Casimir bounds for Ni₈Mn₃ as an 11-site fragment of the square lattice

Sites 1, 2, 4, 6, 7, 8, 9, 11 are Ni²⁺ (s = 1); sites 3, 5, 10 are Mn²⁺ (s = 5/2). H = Σ J Sᵢ·Sⱼ over 14 bonds (model values, cm⁻¹):
J = 12 on 1–2, 2–6, 4–8, 8–9
J = 8 on 1–5, 4–5
J = 4 on 2–3, 3–7, 5–6, 5–9, 8–10, 10–11
J = −4 on 6–7, 9–11
Bound E₀, the lowest of its 1,417,176 energies, by splitting H into solvable pieces.

Bounds are rounded outwards (lower ones down, upper ones up). Gaps, the slack and its shares come from the printed numbers.

If H is a sum of pieces, E₀ is at least the sum of their lowest eigenvalues. S(A) sums the spins on the sites A, so S(A)² = Σ s(s+1) + 2Σ Sᵢ·Sⱼ. Two such spins of sizes a and b, coupled to c (written a ⊗ b → c), have S(A)·S(B) = [c(c+1) − a(a+1) − b(b+1)]/2. Images are under (1 4)(2 8)(3 10)(6 9)(7 11).

Minimizing each bond, E₀ ≥ −4×12×1×(1 + 1) − 2×8×1×(5/2 + 1) − 6×4×1×(5/2 + 1) − 2×4×1×1 = −244. That would need S₂·S(1,3,6) = −2×2 − 3.5 = −7.5, below its minimum −5.5.

A star is a site with some of its neighbours. A linear program shares the couplings among stars:
  8 S₁·S(2,5) ≥ −8×1×(7/2 + 1) = −36; likewise S₄·S(5,8)
  4 S₂·S(1,6) ≥ −4×1×(2 + 1) = −12; likewise S₈·S(4,9)
  4 S₂·S(3,6) ≥ −4×1×(7/2 + 1) = −18; likewise S₈·S(9,10)
  4 S₆·S(2,5) ≥ −4×1×(7/2 + 1) = −18; likewise S₉·S(5,8)
  4 S₃·S₇ ≥ −4×1×(5/2 + 1) = −14; likewise S₁₀·S₁₁
  −4 S₆·S₇ ≥ −4×1×1 = −4; likewise S₉·S₁₁
Pairs in several pieces get their full J: 8 + 4 = 12 on 1–2; 3×4 = 12 on 2–6 (and pairs equivalent by symmetry). So E₀ ≥ −2×36 − 2×12 − 2×18 − 2×18 − 2×14 − 2×4 = −204. Bicliques such as S(1,6)·S(2,5) gain nothing.

S(A)², S(B)² and S(A)·S(B) commute, so mixed pieces are solvable too, bonded or not:
  (36/7) S₂·S(1,3,6,7) + (4/7) S(1,3,6,7)² is least at 1 ⊗ 9/2 → 7/2: (36/7)×(−11/2) + (4/7)×(99/4) = −99/7 [2 images]
  −(8/7) S(3,7)·S(1,2,6) + (10/7) S(3,7)² + (3/7) S(1,2,6)² is least at 3/2 ⊗ 2 → 7/2: −(8/7)×3 + (10/7)×(15/4) + (3/7)×6 = 9/2 [2 images]
  2 S₅·S(1,4,6,9) ≥ −2×(5/2)×(4 + 1) = −25
  6 S₁·S(2,5) ≥ −6×1×(7/2 + 1) = −27; likewise S₄·S(5,8)
  2 S₆·S(2,5) ≥ −2×1×(7/2 + 1) = −9; likewise S₉·S(5,8)
  −4 S₇·S(2,6) + 2 S(2,6)² is least at 1 ⊗ 1 → 2: −4×1 + 2×2 = 0 [2 images]
  −2 S₁·S₆ ≥ −2×1×1 = −2; likewise S₄·S₉
Pairs in several pieces get their full J: 6 + 36/7 + 6/7 = 12 on 1–2; 8/7 − 8/7 = 0 on 1–3, 1–7, 3–6; 6 + 2 = 8 on 1–5; 8/7 + 6/7 − 2 = 0 on 1–6; 36/7 − 8/7 = 4 on 2–3; 36/7 + 4 + 2 + 6/7 = 12 on 2–6; 36/7 − 8/7 − 4 = 0 on 2–7; 20/7 + 8/7 = 4 on 3–7; 2×2 = 4 on 5–6; 8/7 − 8/7 − 4 = −4 on 6–7 (and pairs equivalent by symmetry). Subtract the squares' s(s+1) terms, (118/7)×2 + 4×(35/4) = 481/7. So E₀ ≥ −2×99/7 + 2×9/2 − 25 − 2×27 − 2×9 − 2×2 − 481/7 = −189.

Any state's mean energy bounds E₀ from above. A collinear state with 2, 5, 7, 8, 11 down frustrates 6–7, 9–11 and gives −2×20 − 4×12 − 6×10 + 2×4 = −140. In a coupled state Sᵢ acts as gᵢS(A) (projection theorem), with g = 1 at first. Joining A to B adds the energy K times the product S(A)·S(B), where K = Σ J gᵢgⱼ over the bonds between them:
  Align S(1,6) to 2: g = 1/2.
  Align S(4,9) to 2: g = 1/2.
  S₃ with S₇, 5/2 ⊗ 1 → 3/2: product (3.75 − 8.75 − 2)/2 = −3.5, K = 4, energy −14; g scales by (8.75 − 3.5)/3.75 = 7/5 and −2/5.
  S(1,6) with S(3,7), 2 ⊗ 3/2 → 7/2: product (15.75 − 6 − 3.75)/2 = 3, K = −4×(−2/5)×(1/2) = 0.8, energy 2.4; g scales by (6 + 3)/15.75 = 4/7 and 3/7.
  S₁₀ with S₁₁, 5/2 ⊗ 1 → 3/2: product (3.75 − 8.75 − 2)/2 = −3.5, K = 4, energy −14; g scales by (8.75 − 3.5)/3.75 = 7/5 and −2/5.
  S(4,9) with S(10,11), 2 ⊗ 3/2 → 7/2: product (15.75 − 6 − 3.75)/2 = 3, K = −4×(−2/5)×(1/2) = 0.8, energy 2.4; g scales by (6 + 3)/15.75 = 4/7 and 3/7.
  S(1,3,6,7) with S₂, 7/2 ⊗ 1 → 5/2: product (8.75 − 15.75 − 2)/2 = −4.5, K = 2×12×(2/7) + 4×(3/5) = 324/35, energy −1458/35; g scales by (15.75 − 4.5)/8.75 = 9/7 and −2/7.
  S(4,9,10,11) with S₈, 7/2 ⊗ 1 → 5/2: product (8.75 − 15.75 − 2)/2 = −4.5, K = 2×12×(2/7) + 4×(3/5) = 324/35, energy −1458/35; g scales by (15.75 − 4.5)/8.75 = 9/7 and −2/7.
  S(1,2,3,6,7) with S(4,8,9,10,11), 5/2 ⊗ 5/2 → 5: product (30 − 8.75 − 8.75)/2 = 6.25, K = 0, energy 0; g scales by 1/2 and 1/2.
  S(1,2,3,4,6…11) with S₅, 5 ⊗ 5/2 → 5/2: product (8.75 − 30 − 8.75)/2 = −15, K = 2×8×(9/49) + 2×4×(9/49) = 216/49, energy −3240/49.
So E₀ ≤ −2×14 + 2×2.4 − 2×1458/35 − 3240/49 < −172.63, with S = 5/2.

method | certified E₀ | relative gap to −179.01
14 bonds | ≥ −244.00 | 36%
+ 33 stars | ≥ −204.00 | 14%
+ 4 bicliques | ≥ −204.00 | 14%
13 pieces as above | ≥ −189.00 | 5.6%
SDP, ⟨O†O⟩ ≥ 0 for O linear in the spins (30 moments, <0.1 s) | ≥ −248.18 | 39%
SDP, O quadratic (820 moments, 0.8 s) | ≥ −180.02 | 0.56%
collinear | ≤ −140.00 | 22%
coupled | ≤ −172.63 | 3.6%
matrix-product state (80 multiplets kept, S = 5/2, 2 s) | ≤ −179.01 | 0

Uncertified ⟨Sᵢ·Sⱼ⟩, averaged over images, in the matrix-product state (coupled state in brackets): −1.25 (−1.29) on 1–2, −3.10 (−2.76) on 1–5, −2.19 (−2.70) on 2–3, −1.40 (−1.29) on 2–6, −3.48 (−3.50) on 3–7, −2.84 (−2.76) on 5–6, −0.31 (−0.60) on 6–7. The last split's slack, −179.01 + 189 = 9.99, divides among its pieces by how far their means in that state (from unrounded correlations) exceed their minima:
piece | mean | minimum | share with images
−4 S₇·S(2,6) + 2 S(2,6)² | 1.35 | 0 | 27%
−(8/7) S(3,7)·S(1,2,6) + (10/7) S(3,7)² + (3/7) S(1,2,6)² | 5.59 | 4.5 | 22%
6 S₁·S(2,5) | −26.13 | −27 | 17%
2 S₅·S(1,4,6,9) | −23.78 | −25 | 12%
(36/7) S₂·S(1,3,6,7) + (4/7) S(1,3,6,7)² | −13.61 | −99/7 | 11%
2 S₆·S(2,5) | −8.50 | −9 | 10%
−2 S₁·S₆ | −1.964 | −2 | 1%